Building the Kantorovich potential of five electrons on 9 sites of a triangular lattice

A finite lattice model has five electrons, at most one per site. Along two unit vectors at 60°, the sites are A (2,0), B (3,0), C (0,1), D (1,1), E (2,1), F (0,2), G (1,2), H (2,2), J (3,2):

     A B
  C D E
   F G H J

The softened Coulomb pair energy 120/√(r² + 1) is rounded to w = 85, 60, 54, 42, 38, 32 at squared distances r² = 1, 3, 4, 7, 9, 13. The mean occupations are ρ = A 0.6, B 0.45, C 0.35, D 0.75, E 0.8, F 0.45, G 0.75, H 0.6, J 0.25. A plan is a mixture of configurations (lists of occupied sites) with these means, and V is the least mean repulsion of any plan. No quantum state with these occupations has less.

The pair energies are
   B  C  D  E  F  G  H  J
A 85 60 85 85 54 60 54 42
B    42 60 85 42 54 60 54
C       85 54 85 60 42 32
D          85 85 85 60 42
E             60 85 85 60
F                85 54 38
G                   85 54
H                      85

Given any potential u on the sites, call a configuration's repulsion minus its sum of u its net energy. If c is the lowest of the 126 net energies, averaging gives V ≥ c + Σ u_i ρ_i. Start from the Fermi–Amaldi potential, 4/5 of Σ_{j≠i} w_ij ρ_j, rounded: u = A 243, B 230, C 223, D 259, E 263, F 239, G 253, H 237, J 199. The lowest is ABCGJ, with c = 543 − 243 − 230 − 223 − 253 − 199 = −605, so V ≥ −605 + 1221.25 = 616.25.

If every lowest configuration has at most k electrons in a set S, but ρ(S) > k, raising u on S by δ gains δ(ρ(S) − k), until a fuller configuration ties. Each step scans many sets for an S with a large gain. It lists the configurations that are lowest, then one that ties with them soonest and its present net energy.
1. S = ADEGH has ρ = 3.5 but gets 2 from ABCGJ. ACEGJ has 3 there, at 592 − 243 − 223 − 263 − 253 − 199 = −589, so δ = 16. Now u = (259, 230, 223, 275, 279, 239, 269, 253, 199), c = −637, V ≥ 640.25.
2. S = DEGH has ρ = 2.9 but gets at most 2 from ABCGJ, ACEGJ. BCDGH has 3 there, at 633 − 230 − 223 − 275 − 269 − 253 = −617, so δ = 20. Now u = (259, 230, 223, 295, 299, 239, 289, 273, 199), c = −677, V ≥ 658.25.
3. S = ABDEFG has ρ = 3.8 but gets 3 from ACEGJ, BCDGH. AEFGJ has 4 there, at 623 − 259 − 299 − 239 − 289 − 199 = −662, so δ = 15. Now u = (274, 245, 223, 310, 314, 254, 304, 273, 199), c = −722, V ≥ 670.25.
4. S = ABCDEFG has ρ = 4.15 but gets 4 from ACEGJ, AEFGJ, BCDGH. BCDEG has 5 there, at 695 − 245 − 223 − 310 − 314 − 304 = −701, so δ = 21. Now u = (295, 266, 244, 331, 335, 275, 325, 273, 199), c = −806, V ≥ 673.4.
5. S = ADEGH has ρ = 3.5 but gets 3 from ACEGJ, AEFGJ, BCDEG, BCDGH, BDEFG. ABDGH has 4 there, at 688 − 295 − 266 − 331 − 325 − 273 = −802, so δ = 4. Now u = (299, 266, 244, 335, 339, 275, 329, 277, 199), c = −818, V ≥ 675.4.
6. S = BEHJ has ρ = 2.1 but gets 2 from ABDGH, ACEGH, ACEGJ, ADEFH, ADEGJ, AEFGJ, BCDEG, BCDGH, BDEFG. BDEFH has 3 there, at 676 − 266 − 335 − 339 − 275 − 277 = −816, so δ = 2. Now u = (299, 268, 244, 335, 341, 275, 329, 279, 201), c = −822, V ≥ 675.6.

The lowest configurations can now be mixed into ρ, and such a plan attains the bound:
probability | configuration | repulsion | sum of u
0.15 | ACEGH | 60 + 85 + 60 + 54 + 54 + 60 + 42 + 85 + 85 + 85 = 670 | 1492
0.15 | ADEFH | 85 + 85 + 54 + 54 + 85 + 85 + 60 + 60 + 85 + 54 = 707 | 1529
0.15 | ADEGJ | 85 + 85 + 60 + 42 + 85 + 85 + 42 + 85 + 60 + 54 = 683 | 1505
0.15 | BCDGH | 42 + 60 + 54 + 60 + 85 + 60 + 42 + 85 + 60 + 85 = 633 | 1455
0.15 | BDEFG | 60 + 85 + 42 + 54 + 85 + 85 + 85 + 60 + 85 + 85 = 726 | 1548
0.1 | BDEFH | 60 + 85 + 42 + 60 + 85 + 85 + 60 + 60 + 85 + 54 = 676 | 1498
0.05 | ABDGH | 85 + 85 + 60 + 54 + 60 + 54 + 60 + 85 + 60 + 85 = 688 | 1510
0.05 | ACEGJ | 60 + 85 + 60 + 42 + 54 + 60 + 32 + 85 + 60 + 54 = 592 | 1414
0.05 | AEFGJ | 85 + 54 + 60 + 42 + 60 + 85 + 60 + 85 + 38 + 54 = 623 | 1445
Hence V = 0.15·670 + 0.15·707 + 0.15·683 + 0.15·633 + 0.15·726 + 0.1·676 + 0.05·688 + 0.05·592 + 0.05·623 = 675.6, which is 87.42 below the mean field, Σ_{i<j} w_ij ρ_i ρ_j ≈ 763.02. Relative to that 87.42, the gap was 68% initially, 40% after step 1, 6.1% after step 3 and 0.23% after step 5.